Stability against breakup of t p π⁻ μ⁻

Four point charges move in continuous three-dimensional space, with H = Σ pᵢ²/2mᵢ + Σᵢ<ⱼ qᵢqⱼ/rᵢⱼ and ħ = 1. Particles 1 to 4 are t, p, π⁻, μ⁻, with charges +1, +1, −1, −1 and masses 26.58, 8.88, 1.321, 1 in muon masses, so that energies are in muonic hartree. Only Coulomb forces act, and nothing decays. E is the bottom of the spectrum, at zero total momentum. Labels such as 13 name groups of particles. Is there a bound state, and by how much?

All bounds are rounded outwards (lower ones down, upper ones up), with T and the required −V rounded up. Percentages come from the printed numbers and, except the first trial function's, are rounded down.

By the HVZ theorem the continuum starts at the lowest breakup into two fragments. A trial energy proves binding only against lower bounds on those. A fragment with no attraction counts as 0, and a pair with attraction −g/r and ν = 1/mᵢ + 1/mⱼ has −g²/(2ν). Triples are bounded below by a verified local energy (Barta) or by their pairs. Upper bounds come from Gaussians or from their own breakups. Rounded outwards:
13 (t π⁻): g = 1, ν = 1/26.58 + 1/1.321, energy [−0.62923, −0.62922]
14 (t μ⁻): g = 1, ν = 1/26.58 + 1, energy [−0.48188, −0.48187]
23 (p π⁻): g = 1, ν = 1/8.88 + 1/1.321, energy [−0.57497, −0.57496]
24 (p μ⁻): g = 1, ν = 1/8.88 + 1, energy [−0.44940, −0.44939]
123 (t p π⁻): [−0.67049, −0.66836], at least 6.2% below its pair 13
124 (t p μ⁻): [−0.52130, −0.51986], at least 7.8% below its pair 14
134 (t π⁻ μ⁻): [−0.63243, −0.62922], not shown to be below its pair 13
234 (p π⁻ μ⁻): [−0.57663, −0.57496], not shown to be below its pair 23

The breakups are:
fragments | their charges | energy
13 + 24 | 0, 0 | [−1.07863, −1.07861]
14 + 23 | 0, 0 | [−1.05685, −1.05683]
123 + 4 | +1, −1 | [−0.67049, −0.66836]
134 + 2 | −1, +1 | [−0.63243, −0.62922]
234 + 1 | −1, +1 | [−0.57663, −0.57496]
124 + 3 | +1, −1 | [−0.52130, −0.51986]
12 + 34 | +2, −2 | 0
The lowest is 13 + 24.

A first trial function is exp(−Σ aᵢⱼrᵢⱼ²), with a₁₃ = 0.45, a₁₄ = 0.0018, a₂₃ = 0.0025, a₂₄ = 0.23 and the rest zero. Its kinetic energy is (3/2)Σaν ≈ (3/2)(0.45 × 0.7946 + 0.0018 × 1.038 + 0.0025 × 0.8696 + 0.23 × 1.113) ≈ 0.926. Each ⟨1/r⟩ is √(8/(πΩ)), where Ω is the pair's resistance in a network of conductances aᵢⱼ: Ω₁₂ = 234.1, Ω₁₃ = 2.217, Ω₁₄ = 234.8, Ω₂₃ = 233.7, Ω₂₄ = 4.328, Ω₃₄ = 234.4. The potential energy is 0.1043 − 1.072 − 0.1041 − 0.1044 − 0.7671 + 0.1042 ≈ −1.839. The total, about −0.913, is 15% short of −1.07863.

Sums of such Gaussians, with every aᵢⱼ locally optimized as a random search adds terms, under a growing cap on their widths, give in ball arithmetic the upper bounds U. Margins are relative, and rounded down.
Gaussians | U | margin below −1.07863 | seconds
1 | −0.913 | −15.4% | 0.07
3 | −1.043 | −3.31% | 0.2
8 | −1.081 | 0.219% | 0.6
20 | −1.14462 | 6.11% | 1.2
60 | −1.15512 | 7.09% | 2.8
200 | −1.15626 | 7.19% | 12

U first passes −1.07863 with eight Gaussians. The system is bound, by at least 0.0776. A separate comparison with the clamped-nuclei curve of H₂ gives E ≥ −1.3664, so the binding energy is at most 0.288.

In the last trial state (⟨1/r⟩ is rounded so as to raise the energy, and ⟨r⟩ is uncertified):
pairs | qᵢqⱼ | ⟨1/r⟩ | ⟨r⟩ | ⟨r⟩ of the pair alone
12 | +1 | 0.61224 | 1.89 | –
13 | −1 | 1.0155 | 1.51 | 1.19
14 | −1 | 0.78069 | 1.90 | 1.56
23 | −1 | 0.88834 | 1.70 | 1.30
24 | −1 | 0.77525 | 1.89 | 1.67
34 | +1 | 0.53515 | 2.41 | –
Its potential energy is thus V ≤ −2.3123, and its kinetic energy is found to be T ≤ 0.93371/m₁ + 0.76183/m₂ + 0.76574/m₃ + 0.45568/m₄. For other masses the same state, best dilated, gives E ≤ −V²/(4T). That proves binding if it's below each breakup whose fragments don't have opposite charges, since a 1/r tail binds any that do. For example:
change | T | E ≤ | those breakups ≥ | verdict
m₁ × 0.8 | 1.1651 | −1.1472 | −1.0713 (13 + 24) | bound
m₁ × 1.25 | 1.1493 | −1.1630 | −1.0847 (13 + 24) | bound
m₂ × 0.8 | 1.1778 | −1.1348 | −1.0676 (13 + 24) | bound
m₂ × 1.25 | 1.1392 | −1.1733 | −1.0880 (13 + 24) | bound
m₃ × 0.8 | 1.3012 | −1.0272 | −0.9576 (13 + 24) | bound
m₃ × 1.25 | 1.0404 | −1.2847 | −1.2268 (13 + 24) | bound
m₄ × 0.8 | 1.2702 | −1.0523 | −0.9962 (13 + 24) | bound
m₄ × 1.25 | 1.0652 | −1.2548 | −1.1772 (13 + 24) | bound
At the original masses it's enough that −V ≥ 2.2336 > √(4 × 1.1563 × 1.07863). The repulsions add up to at most 1.148 and can only raise thresholds, so they could all be 6.8% stronger.

Suppose that only one level of the trial state's symmetry lay below ρ = −1.07863, which isn't proved. With the state's variance of 0.0558 and ρ − U ≥ 0.0776, Temple's inequality would give E ≥ −1.156261 − 0.0558/0.0776 ≥ −1.876, no better than −1.3664. A further calculation, which weights the residual by the inverse kinetic energy (Lehmann and Goerisch), would give −1.15857. Without the hypothesis, this shows only that some level lies between that value and ρ.